Stability against breakup of charges (+3, +2, −2, −2) of masses (1, 1, 1, 1) in a plane

Four point charges move in a continuous plane, with H = Σ pᵢ²/2mᵢ + Σᵢ<ⱼ qᵢqⱼ/rᵢⱼ and ħ = 1. Particles 1 to 4 have charges +3, +2, −2, −2 and masses 1, 1, 1, 1. E is the bottom of the spectrum, at zero total momentum, with identical particles symmetric in space. Labels such as 13 name groups of particles. Is there a bound state, and by how much?

All bounds are rounded outwards (lower ones down, upper ones up), with T and the required −V rounded up. Percentages come from the printed numbers and, except the first trial function's, are rounded down.

By the HVZ theorem the continuum starts at the lowest breakup into two fragments. A trial energy proves binding only against lower bounds on those. A fragment with no attraction counts as 0, and a pair with attraction −g/r and ν = 1/mᵢ + 1/mⱼ has −2g²/ν. Triples are bounded below by a verified local energy (Barta) or by their pairs. Upper bounds come from Gaussians or from their own breakups. Rounded outwards:
13, 14: g = 6, ν = 2, energy −36
23, 24: g = 4, ν = 2, energy −16
123, 124: [−36.054, −36.000], not shown to be below its pair 13
134: [−49.163, −48.904], at least 35% below its pair 13
234: [−18.075, −17.945], at least 12% below its pair 23

The breakups, up to symmetry, are:
fragments | their charges | energy
13 + 24 | +1, 0 | −52
134 + 2 | −1, +2 | [−49.163, −48.904]
123 + 4 | +3, −2 | [−36.054, −36.000]
234 + 1 | −2, +3 | [−18.075, −17.945]
12 + 34 | +5, −4 | 0
The lowest is 13 + 24.

A first trial function is exp(−Σ aᵢⱼrᵢⱼ²), with a₁₃ = a₁₄ = 8.0, a₂₃ = a₂₄ = 1.3 and the rest zero. Its kinetic energy is Σaν ≈ (2 × 8.0 × 2 + 2 × 1.3 × 2) ≈ 37.2. Each ⟨1/r⟩ is √(2π/Ω), where Ω is the pair's resistance in a network of conductances aᵢⱼ: Ω₁₂ = 0.4471, Ω₁₃ = Ω₁₄ = 0.1163, Ω₂₃ = Ω₂₄ = 0.4384, Ω₃₄ = 0.2151. The potential energy is 6 × 3.749 − 12 × 7.350 − 8 × 3.786 + 4 × 5.405 ≈ −74.4. The total, about −37.2, is 28% short of −52.000.

Sums of such Gaussians, symmetrized and with every aᵢⱼ locally optimized as a random search adds terms, under a growing cap on their widths, give in ball arithmetic the upper bounds U. Margins are relative, and rounded down.
Gaussians | U | margin below −52.000 | seconds
1 | −43.8 | −15.8% | 0.02
3 | −52.9 | 1.73% | 0.07
8 | −57.0 | 9.61% | 0.3
20 | −58.186 | 11.8% | 0.9
60 | −58.427 | 12.3% | 2.3
200 | −58.448 | 12.4% | 9.2

U first passes −52.000 with three Gaussians. The system is bound, by at least 6.44. A separate splitting of H into triples gives E ≥ −67.24, so the binding energy is at most 15.3.

In the last trial state (⟨1/r⟩ is rounded so as to raise the energy, and ⟨r⟩ is uncertified):
pairs | qᵢqⱼ | ⟨1/r⟩ | ⟨r⟩ | ⟨r⟩ of the pair alone
12 | +6 | 3.8589 | 0.389 | –
13, 14 | −6 | 9.4115 | 0.231 | 0.167
23, 24 | −4 | 5.8778 | 0.335 | 0.250
34 | +4 | 4.9777 | 0.321 | –
Its potential energy is thus V ≤ −116.89, and its kinetic energy is found to be T ≤ 21.615/m₁ + 7.2623/m₂ + 14.787/m₃ + 14.787/m₄. For other masses the same state, best dilated, gives E ≤ −V²/(4T). That proves binding if it's below each breakup whose fragments don't have opposite charges, since a 1/r tail binds any that do. For example:
change | T | E ≤ | those breakups ≥ | verdict
m₁ × 0.8 | 63.856 | −53.49 | −48.00 (13 + 24) | bound
m₁ × 1.25 | 54.129 | −63.10 | −56.00 (13 + 24) | bound
m₂ × 0.8 | 60.267 | −56.67 | −50.23 (13 + 24) | bound
m₂ × 1.25 | 56.999 | −59.92 | −53.78 (13 + 24) | bound
m₃ × 0.8 | 62.149 | −54.96 | −50.23 (14 + 23) | bound
m₃ × 1.25 | 55.494 | −61.55 | −56.00 (13 + 24) | bound
m₃ and m₄ × 0.8 | 65.845 | −51.87 | −46.23 (13 + 24) | bound
m₃ and m₄ × 1.25 | 52.537 | −65.01 | −57.78 (13 + 24) | bound
At the original masses it's enough that −V ≥ 110.27 > √(4 × 58.452 × 52.000). The repulsions add up to at most 43.07 and can only raise thresholds, so they could all be 15% stronger.